Ge–H stretches of bromo(methyl)germane with 2 quanta

In bromo(methyl)germane (SMILES [CH3][GeH2][Br]), take 2 Ge–H bonds that share their Ge atom, namely those of the GeH₂ group, and no other motion. With Δrᵢ a bond's extension and Morse parameters a = 1.46 Å⁻¹, let xᵢ = aᵢΔrᵢ ∈ ℝ, pᵢ = −i∂/∂xᵢ and yᵢ = 1 − exp(−xᵢ). Masses, angles and B3LYP/def2-SVP force constants, rounded, give in cm⁻¹

H = 36.1(p₁² + p₂²) − 0.34p₁p₂ + 31600(y₁² + y₂²) + 50y₁y₂.

With eigenvalues E₀ ≤ E₁ ≤ … counted by multiplicity, enclose the cluster E₃ to E₅, in which the bonds share 2 quanta. All claims are about this model, not about experiment.

Bounds, including derived ones and the highest Ritz value, are rounded outwards (lower ones down, upper ones up), and the fraction paid for each cross term is rounded up. Percentages come from the printed numbers.

Uncoupled, the Morse levels are 2136.127(v + ½) − 36.1(v + ½)². In products of those states the cluster's diagonal energies are 6173.8 for |20⟩, |02⟩; 6246.1 for |11⟩. Moving one quantum gives elements such as ⟨20|H|11⟩ = −5.5; for harmonic bonds 1 and 2 with a single quantum it would be −0.17·29.59 + 25/29.59 = −4.2, where 29.59 is √(31600/36.1). The eigenvalues of this block are the usual local-mode estimate, and are not bounds.

To count levels, pay for each cross term out of its two squares (2|ab| ≤ a² + b²). That leaves 0.995 of the pᵢ² terms and 0.999 of the yᵢ² terms, so H is at least a sum of Morse oscillators with levels 2129.715(v + ½) − 35.9195(v + ½)². It gives E₃ ≥ 6155.6, which is 17.2 too low. But it has just 6 states with at most 2 quanta, and the lowest of the others, |03⟩, proves E₆ ≥ 8069.8.

That is 1823 above the highest Ritz value in those 6 products, 6246.89, so Temple's inequality, with that Ritz vector's variance, gives E₅ ≥ 6246.81. For the other levels it would divide by spacings inside the cluster. Lehmann's method needs only the outer gap: if (H − λ)(H − 8069.8) is negative on a j-dimensional space, then E_(6−j) > λ. The table gives the distance between Lehmann's and Ritz's bounds before rounding (but with their floating-point margins), for three levels and for the widest in the cluster, which is also given relative to the cluster's spread of 74.0.

quanta in the basis | functions | E₀ | E₃ | E₅ | widest | widest/spread | time
≤ 2 | 6 | 0.00038 | 0.049 | 0.069 | 0.069 | 0.093% | 20 ms
≤ 4 | 15 | 1.9×10⁻⁶ | 0.0057 | 0.0062 | 0.0062 | 0.0084% | 30 ms
≤ 6 | 28 | 3.3×10⁻⁸ | 7.0×10⁻⁵ | 5.6×10⁻⁵ | 7.0×10⁻⁵ | 9.5×10⁻⁵% | 30 ms
≤ 8 | 45 | 2.2×10⁻⁸ | 1.2×10⁻⁶ | 8.2×10⁻⁷ | 1.2×10⁻⁶ | 1.6×10⁻⁶% | 30 ms

The best enclosures are 2118.08370 ≤ E₀ ≤ 2118.08371 and the following. The last column is the Ritz state's weight on products with all quanta in one bond, uncertified.

level | enclosure | block's eigenvalue | which is | weight
E₃ | [6172.82989, 6172.82990] | 6172.8524 | too high | 0.99
E₄ | [6173.91380, 6173.91381] | 6173.9374 | too high | 1.00
E₅ | [6246.85331, 6246.85332] | 6246.8775 | too high | 0.01

The same calculation encloses the lower clusters. The lowest 2 levels of a cluster span [7.9456, 7.9457] with 1 quantum and [1.0839, 1.0840] with 2. So for these Ge–H bonds the span provably shrinks from 1 to 2 quanta.

Gaps and ratios use the printed bounds unless stated. Intermediate decimals and uncertified values are each rounded from full precision.